A particle in a wavy disc with the harmonics 1, 2 and 6

A hard wall follows (ρ cos t, ρ sin t), with ρ = 1 + 0.2 cos t − 0.15 cos 2t + 0.02 cos 6t. Bound the lowest eigenvalue λ of the continuum −∇² inside.

Bounds, including those on the sums u and v, are rounded outwards (lower ones down, upper ones up). Percentages come from the printed bounds.

The area is 1.03145π, so Faber–Krahn gives λ ≥ 5.606. In polar coordinates, these two sums solve −∇²ψ = k²ψ exactly, for k = 2.4 and 2.45:

u = J₀(2.4r) + 0.54 J₁(2.4r) cos θ − 0.45 J₂(2.4r) cos 2θ + 0.16 J₃(2.4r) cos 3θ − 0.45 J₄(2.4r) cos 4θ + 0.79 J₅(2.4r) cos 5θ + 2.3 J₆(2.4r) cos 6θ
v = J₀(2.45r) + 0.57 J₁(2.45r) cos θ − 0.47 J₂(2.45r) cos 2θ + 0.18 J₃(2.45r) cos 3θ − 0.46 J₄(2.45r) cos 4θ + 0.84 J₅(2.45r) cos 5θ + 1.6 J₆(2.45r) cos 6θ

Along the part of the wall that symmetry doesn't repeat, with each term rounded to four decimals and left out if that gives zero:

t | r | u on the wall | v on the wall
0° | 1.070 | −0.0816 + 0.2590 − 0.2048 + 0.0367 − 0.0363 + 0.0174 + 0.0113 = 0.0017 | −0.1069 + 0.2649 − 0.2169 + 0.0431 − 0.0397 + 0.0202 + 0.0088 = −0.0265
15° | 1.063 | −0.0738 + 0.2524 − 0.1766 + 0.0256 − 0.0178 + 0.0044 = 0.0142 | −0.0992 + 0.2584 − 0.1871 + 0.0301 − 0.0194 + 0.0051 = −0.0121
30° | 1.078 | −0.0910 + 0.2218 − 0.1029 + 0.0186 − 0.0155 − 0.0118 = 0.0192 | −0.1161 + 0.2266 − 0.1090 + 0.0204 − 0.0181 − 0.0092 = −0.0054
45° | 1.141 | −0.1596 + 0.1639 − 0.0296 + 0.0448 − 0.0163 = 0.0032 | −0.1836 + 0.1656 − 0.0346 + 0.0489 − 0.0189 = −0.0226
60° | 1.195 | −0.2121 + 0.1044 + 0.1084 − 0.0456 + 0.0259 + 0.0140 + 0.0206 = 0.0156 | −0.2346 + 0.1042 + 0.1138 − 0.0533 + 0.0282 + 0.0163 + 0.0160 = −0.0094
75° | 1.182 | −0.1996 + 0.0556 + 0.1871 − 0.0316 − 0.0250 + 0.0259 = 0.0124 | −0.2225 + 0.0556 + 0.1966 − 0.0369 − 0.0272 + 0.0300 = −0.0044
90° | 1.130 | −0.1477 + 0.2118 − 0.0434 − 0.0152 = 0.0055 | −0.1720 + 0.2234 − 0.0473 − 0.0118 = −0.0077
105° | 1.078 | −0.0909 − 0.0663 + 0.1783 + 0.0264 − 0.0186 − 0.0173 = 0.0116 | −0.1161 − 0.0677 + 0.1887 + 0.0309 − 0.0203 − 0.0202 = −0.0047
120° | 0.995 | 0.0088 − 0.1411 + 0.0965 + 0.0313 + 0.0142 − 0.0063 + 0.0075 = 0.0109 | −0.0170 − 0.1459 + 0.1027 + 0.0369 + 0.0156 − 0.0073 + 0.0059 = −0.0091
135° | 0.859 | 0.1891 − 0.2184 + 0.0157 + 0.0170 + 0.0045 = 0.0079 | 0.1646 − 0.2289 + 0.0186 + 0.0187 + 0.0053 = −0.0217
150° | 0.732 | 0.3654 − 0.2714 − 0.0665 + 0.0048 + 0.0026 − 0.0013 = 0.0336 | 0.3441 − 0.2870 − 0.0715 + 0.0053 + 0.0031 − 0.0010 = −0.0070
165° | 0.677 | 0.4414 − 0.2985 − 0.1025 − 0.0085 − 0.0036 − 0.0005 = 0.0278 | 0.4219 − 0.3166 − 0.1105 − 0.0102 − 0.0039 − 0.0006 = −0.0199
180° | 0.670 | 0.4508 − 0.3082 − 0.1165 − 0.0118 − 0.0069 − 0.0020 + 0.0008 = 0.0062 | 0.4317 − 0.3270 − 0.1256 − 0.0140 − 0.0076 − 0.0023 + 0.0006 = −0.0442

A fine grid with a bound on the second derivative proves u ≥ 0.0015 and v ≤ −0.0030 on the whole wall. As v(0) = 1, a nodal domain of v lies inside, so λ ≤ 2.45² = 6.0025. If u were negative somewhere inside, that nodal domain would have the level 2.4², and so by Faber–Krahn an area of at least 1.004π. For r ≤ 0.2, |Jₘ(x)| ≤ (x/2)ᵐ/m! gives u ≥ J₀(0.48) − 0.143 > 0. The remaining area 0.99145π is too small. So u is positive, and by Barta λ ≥ 2.4² = 5.76. Linear programs for the coefficients, which must leave a margin for the gaps in the grid, give:

highest order | lower | upper | gap/upper | time
0 | 4.0 | 12.9 | 69% | 0.2 s
1 | 4.51 | 7.31 | 38% | 0.4 s
2 | 5.47 | 6.17 | 11% | 0.4 s
4 | 5.64 | 6.11 | 7.7% | 0.6 s
7 | 5.80 | 5.95 | 2.5% | 0.8 s
11 | 5.851 | 5.916 | 1.1% | 0.7 s
17 | 5.872 | 5.896 | 0.41% | 1.3 s

The best lower bound, 5.872, beats Faber–Krahn by 4.7%.